Gap of a frustration-free condensate with 3 modes

N bosons with annihilators a, b, c have the Hamiltonian H/N, where H = B₁†B₁ + 2B₂†B₂ + B₃†B₃ + B₄†B₄ and
B₁ = a² − ab
B₂ = a² − bc
B₃ = ab − ac
B₄ = ac − b²
Bound the least nonzero level Δ as N → ∞.

All bounds are rounded outwards (lower ones down, upper ones up). The percentage width comes from the printed bounds.

H is a sum of positive terms hᵢⱼ, one for each pair of particles. On monomials in the creation operators it acts by differentiation, and is an integer matrix. Two particles: H = [[6,−1,0,0,−2], [−2,2,−1,0,0], [0,−1,2,−2,0], [0,0,−1,2,0], [−4,0,0,0,2]] on a²,ab,ac,b²,bc; and H = 0 on any other pair. So a pair term has norm at most 7.751.

Upper bounds. A condensate φ on which every B vanishes has zero energy. Move one boson to an eigenvector of the weighted sum of ∇B∇Bᵀ/|φ|². That state is an eigenstate of H/N up to an error of order 1/√N, so each nonzero eigenvalue x is at least Δ. For example, by amplitudes a:b:c,
0:0:1 has [[2,0,0], [0,2,0], [0,0,0]], x(x − 2)² = 0, so Δ ≤ 2.
1:1:1 has [[10,−7,−3], [−7,8,−1], [−3,−1,4]]/3, x(3x² − 22x + 31) = 0, so Δ ≤ (11 − 2√7)/3 ≤ 1.9029.

Lower bounds. H² sums products of pair terms that coincide (≥ 0), share one particle (T) or are disjoint (R ≥ 0). If T + tR ≥ κH for n particles and some fixed t, averaging over the n-subsets of N particles gives T + tR(n − 3)/(N − 3) ≥ κH(N − 2)/(n − 2). For large N the left side is at most H², so Δ ≥ κ/(n − 2). For n = 3, κ is the least generalized eigenvalue away from the zero mode. On the class of connected states on which H acts:
a³,a²b,a²c,ab²,abc,ac²,b³,b²c,bc²: H = [[18,−2,0,0,−2,0,0,0,0], [−6,10,−2,−2,0,0,0,−4,0], [0,−2,10,−2,−1,0,0,0,−4], [0,−2,−2,6,−1,0,0,0,0], [−12,0,−2,−2,6,−2,−6,0,0], [0,0,0,0,−1,4,0,−2,0], [0,0,0,0,−1,0,6,0,0], [0,−4,0,0,0,−2,0,6,0], [0,0,−4,0,0,0,0,0,4]], T = [[222,−40,6,8,−32,4,12,8,0], [−120,76,−28,−14,11,8,0,−32,8], [18,−28,66,−18,−6,0,6,8,−24], [24,−14,−18,26,−6,2,0,0,8], [−192,22,−12,−12,46,−12,−48,2,0], [12,8,0,2,−6,8,6,−12,0], [12,0,2,0,−8,2,24,0,0], [24,−32,8,0,1,−12,0,26,0], [0,8,−24,8,0,0,0,0,8]], 248κ⁸ − 8796κ⁷ + 118407κ⁶ − 774480κ⁵ + 2551235κ⁴ − 3708702κ³ + 708112κ² + 2416916κ − 848520 = 0, κ = −0.7183
That proves nothing.

Lower bounds on Δ as n grows. Knabe's version uses only the n-particle gap ε and the pair term's norm, and the other columns are κ/(n − 2):
n | largest matrix | gap ε of H ≥ | Knabe (ε − 7.751)/(n − 2) | t = 0 | t = 1 | t = 100 | seconds
3 | 9 | 2.12 | none | fails (≈ −0.72) | fails (≈ −0.72) | fails (≈ −0.72) | 0.01
4 | 14 | 3.8 | none | fails (≈ −0.18) | 0.134 | 0.839 | 0.02
5 | 20 | 5.453 | none | 0.113 | 0.448 | 1.24 | 0.02
7 | 35 | 8.304 | 0.1106 | 0.342 | 0.775 | 1.67 | 0.02
10 | 65 | 13.32 | 0.696 | 0.426 | 1.10 | 1.873 | 0.03
15 | 135 | 23.62 | 1.22 | 0.467 | 1.45 | 1.8989 | 0.08
25 | 350 | 43.62 | 1.55 | 0.493 | 1.68 | 1.9007 | 0.6

So 1.9007 ≤ Δ ≤ 1.9029, a width of 0.12% of the upper bound. A worst state (uncertified) at n = 25, t = 100 has mean composition 32:33:35%, against 33:33:33% (100% in all before rounding) for the best condensate above.